Choosing N-representability conditions beyond P, Q and G: 10 electrons in 7 orbitals of the anion CO[CH-]Cl

The anion C₂H₄ClO⁻ (SMILES CO[CH-]Cl, with its heavy atoms numbered from the left). Bond lengths in Å: O–C3 1.39; C3–Cl 1.95. We keep 10 electrons in 7 localized RHF/cc-pVDZ orbitals, and freeze the other 32. Filled in the mean field: 1 = σ(O–C3), 2 = sp(O), 3 = σ(C3–Cl), 4 = p(O), 5 = sp(C3). Empty: 6 = σ*(C3–Cl), 7 = σ*(O–C3).

H = Σ h_pq E_pq + ½ Σ (pq|rs)(E_pq E_rs − δ_qr E_ps), where E_pq = a_p†a_q + b_p†b_q, and a and b annihilate up and down electrons. Our bounds are for this finite model, defined by these rounded integrals, with h_pq = h_qp, (pq|rs) = (qp|rs) = (rs|pq) and all others zero. Repulsion integrals under 15 were replaced by their mean field. All energies are in millihartree.
h11 = −5480, h22 = −4925, h33 = −3257, h44 = −4708, h55 = −3491, h66 = −3296, h77 = −4037, h12 = −320, h13 = −59, h14 = −40, h15 = −119, h16 = 31, h17 = −450, h23 = 22, h25 = −49, h26 = −77, h27 = −143, h34 = −97, h35 = −135, h36 = −497, h37 = 183, h45 = 4, h46 = 185, h56 = 5, h57 = 249, h67 = −49
(11|11) = 856, (11|22) = 592, (11|33) = 312, (11|44) = 651, (11|55) = 408, (11|66) = 438, (11|77) = 691, (22|22) = 888, (22|33) = 227, (22|44) = 694, (22|55) = 286, (22|66) = 304, (22|77) = 506, (33|33) = 582, (33|44) = 252, (33|55) = 344, (33|66) = 450, (33|77) = 349, (44|44) = 737, (44|55) = 301, (44|66) = 332, (44|77) = 531, (55|55) = 633, (55|66) = 491, (55|77) = 478, (66|66) = 546, (66|77) = 492, (77|77) = 659
(12|12) = 32, (14|14) = 66, (16|16) = 15, (17|17) = 167, (24|24) = 83, (27|27) = 30, (36|36) = 97, (46|46) = 27, (47|47) = 24, (56|56) = 55, (57|57) = 40, (67|67) = 35
(11|12) = 26, (11|17) = 111, (11|27) = 44, (11|36) = 84, (11|37) = −39, (11|46) = −36, (11|56) = −19, (11|57) = −53, (11|67) = 20, (22|12) = 36, (22|17) = 159, (22|26) = 34, (22|36) = 44, (22|37) = −25, (22|46) = −86, (22|56) = −16, (22|57) = −39, (22|67) = 19, (33|14) = 19, (33|17) = −48, (33|27) = 20, (33|35) = 22, (33|36) = −40, (33|46) = 30, (33|56) = 48, (33|67) = −35, (44|12) = 30, (44|17) = 157, (44|26) = 21, (44|36) = 49, (44|37) = −27, (44|46) = −85, (44|56) = −15, (44|57) = −40, (44|67) = 16, (55|15) = 20, (55|16) = −16, (55|17) = −82, (55|27) = 26, (55|34) = 17, (55|35) = 16, (55|36) = 104, (55|46) = 32, (55|67) = 22, (66|17) = −77, (66|27) = 31, (66|34) = 15, (66|35) = 19, (66|36) = 81, (66|46) = 35, (66|56) = 19, (77|17) = 16, (77|27) = 39, (77|34) = 15, (77|36) = 102, (77|37) = −36, (77|57) = −33
(12|17) = 21, (12|27) = 22, (14|24) = 41, (14|47) = 29, (14|67) = −22, (15|17) = −16, (15|57) = −17, (16|67) = −18, (17|36) = −27, (17|46) = −50, (24|26) = −19, (24|47) = 17, (35|56) = 24, (36|37) = −21, (56|67) = −17

How cheaply can we bound the energy E of the lowest singlet to within 0.05? The variational 2-RDM (two-electron reduced density matrix) lower bound, or bootstrap, is a semidefinite program. Its unknowns are the one- and two-body moments (expectation values), and it minimizes ⟨H⟩ under conditions that the true state meets. The moments that it finds, the minimizer, need not be those of any state. They can be taken real, and averaged over spin rotations. We start with the sum rules ⟨N⟩ = 10, ⟨E_pq N⟩ = 10⟨E_pq⟩ and ⟨S²⟩ = 0, and with ⟨O†O⟩ ≥ 0 for every O that removes two electrons (the P condition), adds two (Q) or moves one (G). At each step we try further conditions, going on to larger ones, up to a limit, if none gains much. We shortlist them by their results, and from that list keep the cheapest that meets the target, or else the cheapest that gains at least two thirds as much as the best.

For orbital 1, say, α1 = a1†a1, β1 = b1†b1, α1′ = 1 − α1, n1 = E11, m1 = 2 − n1, S1 is its spin, and z1 and s1 project on zero and single occupation. A configuration lists the number of electrons in each orbital. The upper bound comes from a trial state, here the lowest singlet eigenvector, at −24153.156. Its main configurations, with their weights rounded down, are 2222200 97.6%, 2222020 0.52%, 0222202 0.51%, 2202220 0.51%, 1221211 0.29%, 2221210 0.09%. Numbers are computed in floating point unless they are called proved. Proved bounds are rounded outwards. Unproved energies and gains can be off by 1 in their last digit, as we round them so that they add up. Working uses the printed numbers, an expectation value given without working uses the unrounded moments, and a 0 may be a small number rounded.

Step 1. P, Q and G give −24154.175, which leaves a gap of 1.019. We show a few of the moments, rounded, in units of 10⁻⁴. We mostly pick ones that differ a lot from the trial state's, or that a test below depends on.
moment | meaning | trial state | minimizer
n6 | electrons in σ*(C3–Cl) | 283 | 310
m1m5 | holes in σ(O–C3) times holes in sp(C3) | 3 | 42
m1n6 | holes in σ(O–C3) times electrons in σ*(C3–Cl) | 43 | 80
n6n7 | electrons in σ*(C3–Cl) times electrons in σ*(O–C3) | 49 | 105
E51² | a pair from σ(O–C3) to sp(C3) | 47 | 75
E71² | a pair from σ(O–C3) to σ*(O–C3) | −1435 | −1475
E75² | a pair from sp(C3) to σ*(O–C3) | −534 | −669
Against the trial state, the minimizer changes the terms of H that move no electrons by +2.04. Among the others, it saves most on moving a pair from σ(O–C3) to σ*(O–C3) (−0.67), then a pair from sp(C3) to σ*(O–C3) (−0.54), then a pair from σ(O–C3) to σ*(C3–Cl) (−0.33).
With K = n6 + n7 electrons excited, ⟨K(K − 1)⟩/⟨K⟩ would be 1 for double excitations alone. It is 1.00 in the trial state and 1.24 in the minimizer, whose excitations come in larger bunches.

Erdahl's T1 condition is ⟨O†O + OO†⟩ ≥ 0 for any sum O of products of three annihilators. The three-body terms cancel. T2 is like T1, but for products of a creator followed by two annihilators. The negative eigenvalues of the whole T1 matrix, over spin orbitals, add up to −116 in those units, with most weight on products of the orbitals 566 (17%), 567 (13%), 177 (13%) and 117 (12%). Those of T2 add up to −1061, led by 1†56 (8%), 6†17 (6%), 5†17 (5%) and 7†67 (3%).

To find the numbered tests, we scan thousands of simple inequalities at the minimizer, and pick a few that it breaks, favouring short ones with a large estimated gain. For contrast, we sometimes add one that it meets.

(1) This tests the amplitude for moving a pair from σ(O–C3) to sp(C3) with the T2 operators u = b5†a1a7 and v = b1†a5a7, writing (u,v) for ⟨u†v + vu†⟩.
(u,u) = ⟨α1β5′α7 + α1′β5α7′⟩ = ⟨½ m1 − ¼ m1m5 − ¼ m1n7 + ¼ m5n7 + ⅓ S1·S5 + ⅓ S1·S7 + ⅓ S5·S7⟩ = ½(157) − ¼(42) − ¼(280) + ¼(67) + ⅓(−1) + ⅓(−24) + ⅓(0) ≈ 6.4
(v,v) = ⟨β1′α5α7 + β1α5′α7′⟩ = ⟨½ m5 − ¼ m1m5 + ¼ m1n7 − ¼ m5n7 + ⅓ S1·S5 + ⅓ S1·S7 + ⅓ S5·S7⟩ = ½(137) − ¼(42) + ¼(280) − ¼(67) + ⅓(−1) + ⅓(−24) + ⅓(0) ≈ 103
(u,v) = ⟨−a5†b5†b1a1⟩ = ⟨−½ E51²⟩ = −½(75) = −37.5
For O = 3u + v, (O,O) = 9(6.4) + 103 + 6(−37.5) ≈ −64, which is impossible. The trial state gives 39.

Braces limit O to some orbitals. Three sets in braces give the orbitals for each of O's three factors. Doublet or quartet limits O to that spin. We can ask that a few orbitals have a positive reduced density matrix, with only the electron numbers and spins that the other orbitals can complete. Its higher moments are new unknowns, shared with any other condition on those orbitals.
A condition's cost is its number of Lagrange multipliers: one for an equation or inequality, and r(r + 1)/2 for each spin block with r rows, which makes 3724 for P, Q and G. Its least eigenvalue is that of its matrix at the current minimizer, in the moments' units, with a row for each distinct product of operators. Its gain is the rise in the bound when we add it and solve again. A density matrix has a row for each allowed state. Higher moments are chosen to make the least eigenvalue as large as possible, even where kept conditions share them.
To search for good orbitals for a type of condition, we estimate the gains of many choices, solve with up to three of the most promising, and list the best. Other candidates may just take the orbitals of a numbered test. In all we solve with 13 conditions, and list 7.
condition | cost | least eigenvalue | gain
T2 on {1,2} | 39 | 0.39 | 0.000
density matrix of {1,5,7} | 91 | −1.1 | 0.225
doublet T2 on {1,5}†{1,7}{5,7} | 105 | −6.3 | 0.065
T1 on {1,2,5,7} | 220 | −5.6 | 0.061
quartet T2 on {1,5,6,7} | 300 | −11 | 0.195
density matrices of all pairs | 315 | 0.01 | 0.000
T2 on {1,5,7} | 423 | −9.2 | 0.150
We keep the density matrix of {1,5,7}, and the gap falls to 0.794.

Step 2.
moment | meaning | trial state | minimizer
n6 | electrons in σ*(C3–Cl) | 283 | 304
z4 | p(O) empty | 5 | 9
n6n7 | electrons in σ*(C3–Cl) times electrons in σ*(O–C3) | 49 | 89
S4·S6 | spin correlation of p(O) and σ*(C3–Cl) | −31 | −32
E71² | a pair from σ(O–C3) to σ*(O–C3) | −1435 | −1466
⟨K(K − 1)⟩/⟨K⟩ is 1.17, against 1.00 in the trial state.

The negative eigenvalues of T1 add up to −75, led by 566 (17%), 567 (16%), 177 (8%) and 466 (7%). Those of T2 add up to −800, led by 1†56 (5%), 6†17 (4%), 5†56 (3%) and 4†56 (3%).

(2) This tests the amplitude for moving an electron from sp(C3) to σ*(C3–Cl) with the T2 operators u = b4†a4a6, v = b4†a4a5 and w = b1†a1a4.
(u,u) = ⟨α4β4′α6 + α4′β4α6′⟩ = ⟨½ m4 − z4 + ⅔ S4·S6⟩ = ½(61) − 9 + ⅔(−32) ≈ 0.2
(v,v) = ⟨α4β4′α5 + α4′β4α5′⟩ = ⟨½ m4 − z4 + ⅔ S4·S5⟩ = ½(61) − 9 + ⅔(0) = 21.5
(w,w) = ⟨α1β1′α4 + α1′β1α4′⟩ = ⟨½ m1 − z1 + ⅔ S1·S4⟩ = ½(154) − 56 + ⅔(−2) ≈ 19.7
(u,v) = ⟨−a6†a5α4′ + a6†a5β4′⟩ = ⟨⅙ E65m4 − ⅓ E64E45⟩ = ⅙(−10) − ⅓(7) = −4
(u,w) = ⟨a6†b1†b4a1⟩ = ⟨−⅙ E64m1 + ⅓ E61E14⟩ = −⅙(−31) + ⅓(−9) ≈ 2.2
(v,w) = ⟨a5†b1†b4a1⟩ = ⟨−⅙ E54m1 + ⅓ E51E14⟩ = −⅙(0) + ⅓(0) = 0
For O = 11u + 2v − w, (O,O) = 121(0.2) + 4(21.5) + 19.7 + 44(−4) − 22(2.2) − 4(0) = −94.5, which is impossible. The trial state gives 98. Mixing in 94.5/192.5 ≈ 49% of the trial state would repair it, so alone it can close at most that much of the gap.

(3) Let T = S1 + S2 + S7, the spin of σ(O–C3), sp(O) and σ*(O–C3), and X = s1 − s2 − s7. If just 1 is singly occupied, X = 1 and a spin is left over, so T² ≥ ¾. Otherwise X ≤ 0. So T² ≥ ¾X.
⟨T² − ¾X⟩ = ⟨(3/2) s2 + (3/2) s7 + 2 S1·S2 + 2 S1·S7 + 2 S2·S7⟩ = (3/2)(5) + (3/2)(39) + 2(−2) + 2(−26) + 2(−1) = 8, so it holds. The trial state gives 12.6.

We solve with 23 conditions, and list 11.
condition | cost | least eigenvalue | gain
(3) alone | 1 | – | 0.000
(2) alone | 1 | – | 0.003
(2) with any coefficients | 6 | −0.79 | 0.003
quartet T2 on {4,5,6} | 45 | −1.6 | 0.011
T1 on {3,5,6,7} | 220 | −2.6 | 0.006
quartet T2 on {1,5,6,7} | 300 | −4.1 | 0.032
T2 on {4,5,6} | 423 | −2.7 | 0.016
doublet T2 on {3,6}†{3,5}{1,5,6,7} | 465 | −1.4 | 0.004
T1 on {1,3,5,6,7} | 875 | −7.1 | 0.052
quartet T2 on {1,5,6,7}†{1,5,7}{3,4,5,6,7} | 1176 | −7.8 | 0.200
T1 on {5,7}{1,3,5,6}{1,3,4,6,7} | 1264 | −9.2 | 0.095
The last addition has cut the gain of quartet T2 on {1,5,6,7} from 0.195 to 0.032. We keep quartet T2 on {1,5,6,7}†{1,5,7}{3,4,5,6,7}, and the gap falls to 0.594.

Step 3. The unit is now 10⁻⁵.
moment | meaning | trial state | minimizer
m2m5 | holes in sp(O) times holes in sp(C3) | 2 | 92
m3n7 | holes in σ(C3–Cl) times electrons in σ*(O–C3) | 187 | 341
n6n7 | electrons in σ*(C3–Cl) times electrons in σ*(O–C3) | 485 | 830
E21 | an electron from σ(O–C3) to sp(O) | 265 | 295
E71² | a pair from σ(O–C3) to σ*(O–C3) | −14346 | −14567

The negative eigenvalues of T1 add up to −239, led by 177 (23%), 566 (18%), 567 (14%) and 277 (6%). Those of T2 add up to −4733, led by 5†46 (3%), 3†17 (2%), 6†67 (2%) and 3†37 (2%).

(4) This tests the amplitude for moving a pair from σ(O–C3) to sp(O) with the T2 operators u = b2†a1a5, v = b2†a2a5, w = b1†a2a5 and x = b1†a1a5.
(u,u) = ⟨α1β2′α5 + α1′β2α5′⟩ = ⟨½ m2 − ¼ m1m2 + ¼ m1m5 − ¼ m2m5 + ⅓ S1·S2 + ⅓ S1·S5 + ⅓ S2·S5⟩ = 22
(v,v) = ⟨α2β2′α5 + α2′β2α5′⟩ = ⟨½ m2 − z2 + ⅔ S2·S5⟩ = 25
(w,w) = ⟨β1′α2α5 + β1α2′α5′⟩ = ⟨½ m1 − ¼ m1m2 − ¼ m1m5 + ¼ m2m5 + ⅓ S1·S2 + ⅓ S1·S5 + ⅓ S2·S5⟩ = 750
(x,x) = ⟨α1β1′α5 + α1′β1α5′⟩ = ⟨½ m1 − z1 + ⅔ S1·S5⟩ = 199
(u,v) = ⟨a2†a1β2′ − a2†a1α5′⟩ = ⟨½ m2E21 − ⅙ E21m5 − ⅙ E25E51⟩ = 9
(u,w) = ⟨−a2†b2†b1a1⟩ = ⟨−½ E21²⟩ = −119
(u,x) = ⟨−b2†b1 + b2†b1α1′ + b2†b1α5′⟩ = ⟨−½ E21 + ½ E21m1 + ⅓ E21m5 − ⅙ E25E51⟩ = −39
(v,w) = ⟨−b2†b1 + b2†b1α2′ + b2†b1α5′⟩ = ⟨−½ E21 + ½ m2E21 + ⅓ E21m5 − ⅙ E25E51⟩ = −115
(v,x) = ⟨−a1†b2†b1a2⟩ = ⟨⅔ S1·S2⟩ = −17
(w,x) = ⟨a2†a1β1′ − a2†a1α5′⟩ = ⟨½ E21m1 − ⅙ E21m5 − ⅙ E25E51⟩ = 84
For O = 8u + 6v + 2w + x, (O,O) = 64(22) + 36(25) + 4(750) + 199 + 96(9) + 32(−119) + 16(−39) + 24(−115) + 12(−17) + 4(84) = −689, which is impossible. The trial state gives 630. So alone it can close at most 689/1319 ≈ 52% of the gap.

T2′ extends T2 by letting each of its two squares add its own single annihilators, on any of the same orbitals, to O.
We solve with 21 conditions, and list 11.
condition | cost | least eigenvalue | gain
(4) alone | 1 | – | 0.004
density matrix of {1,2,5} | 91 | −1.6 | 0.034
quartet T2 on {1,3,4,5} | 300 | −13 | 0.017
density matrices of all pairs | 315 | 0.03 | 0.000
T2 on {1,2,5} | 423 | −7.8 | 0.007
T1 on {1,2,4,5,7} | 875 | −14 | 0.011
T1 on {5,7}{1,3,5,6}{1,3,4,6,7} | 1264 | −26 | 0.008
T1 on {1,5,6,7}{1,5,6,7}{2,3,4,5,6,7} | 2599 | −16 | 0.009
T1 on {1,3,4,5,6,7} | 2695 | −39 | 0.026
quartet T2 on {1,3,4,5,6}†{1,4,5,6,7}{3,4,5,6,7} | 2850 | −33 | 0.164
T2′ on {3,5,6,7} | 2928 | −17 | 0.037
We keep quartet T2 on {1,3,4,5,6}†{1,4,5,6,7}{3,4,5,6,7}, and the gap falls to 0.430.

Step 4. The unit is now 10⁻⁴.
moment | meaning | trial state | minimizer
n6 | electrons in σ*(C3–Cl) | 283 | 295
m2n6 | holes in sp(O) times electrons in σ*(C3–Cl) | 2 | 11
n6n7 | electrons in σ*(C3–Cl) times electrons in σ*(O–C3) | 49 | 71
E71² | a pair from σ(O–C3) to σ*(O–C3) | −1435 | −1450
E75² | a pair from sp(C3) to σ*(O–C3) | −534 | −577
Against the trial state, the minimizer changes the terms of H that move no electrons by +1.24. Among the others, it saves most on moving a pair from σ(O–C3) to σ*(O–C3) (−0.26), then a pair from sp(C3) to σ*(O–C3) (−0.17), then two electrons from σ(O–C3) and p(O) to σ*(C3–Cl) and σ*(O–C3) (−0.16).

The negative eigenvalues of T1 add up to −11, led by 177 (31%), 566 (25%), 277 (14%) and 477 (9%). Those of T2 add up to −213, led by 5†27 (4%), 5†26 (4%), 1†56 (3%) and 2†15 (3%).

We solve with 17 conditions, and list 11.
condition | cost | least eigenvalue | gain
density matrices of all pairs | 315 | 0.01 | 0.000
density matrices of {1,2,3,5} and {1,2,5,7} | 1014 | −0.17 | 0.076
quartet T2 on {1,2,3,5,7} | 1275 | −1.8 | 0.026
doublet T2 on {1,2,3,5,7}†{1,2,5}{2,5,7} | 2485 | −1.6 | 0.015
quartet T2 on {1,2,3,5,6,7} | 4095 | −2.1 | 0.065
quartet T2 on {1,2,3,4,5,6,7}†{1,4,5,6,7}{2,4,5,6,7} | 5565 | −2.2 | 0.087
all of T1 | 6958 | −2.7 | 0.068
quartet T2 | 10878 | −2.5 | 0.179
T2 on {1,2,3,4,5,6,7}†{1,2,5,6,7}{1,2,5,6,7} | 17885 | −3.2 | 0.077
doublet T2 on {1,2,4,5,6,7}†{1,5,6,7}{1,2,4,5,6,7} | 18528 | −3.0 | 0.064
T2′ on {1,2,4,5,6,7}†{1,2,5,6,7}{1,3,4,5,6,7} | 46041 | −5.6 | 0.303
We keep T2′ on {1,2,4,5,6,7}†{1,2,5,6,7}{1,3,4,5,6,7}, and the gap falls to 0.127.

We stop here, as the conditions have grown too costly.

These four additions cost 50158, and fall short of the target. Leaving out each addition in turn would lose 0.000, 0.000, 0.009 and 0.303. For comparison, P, Q and G would leave 0.556 with all of T1 at a cost of 6958, or 0.017 with all of T2′ at a cost of 74781.

For the conditions that we kept, the Lagrange multipliers write H as a constant plus terms with nonnegative expectation values (a sum-of-squares certificate, too long to print). Rounding them and the trial state, checking in exact arithmetic and rounding the result outwards proves −24153.284 ≤ E ≤ −24153.156.
Evaluating the certificate in the trial state shows where the remaining gap is, rounded so as to add up: 0.002 in P, 0.017 in Q, 0.024 in G, 0.009 in quartet T2 on {1,3,4,5,6}†{1,4,5,6,7}{3,4,5,6,7} and 0.075 in T2′ on {1,2,4,5,6,7}†{1,2,5,6,7}{1,3,4,5,6,7}. The other conditions have under 0.001 each.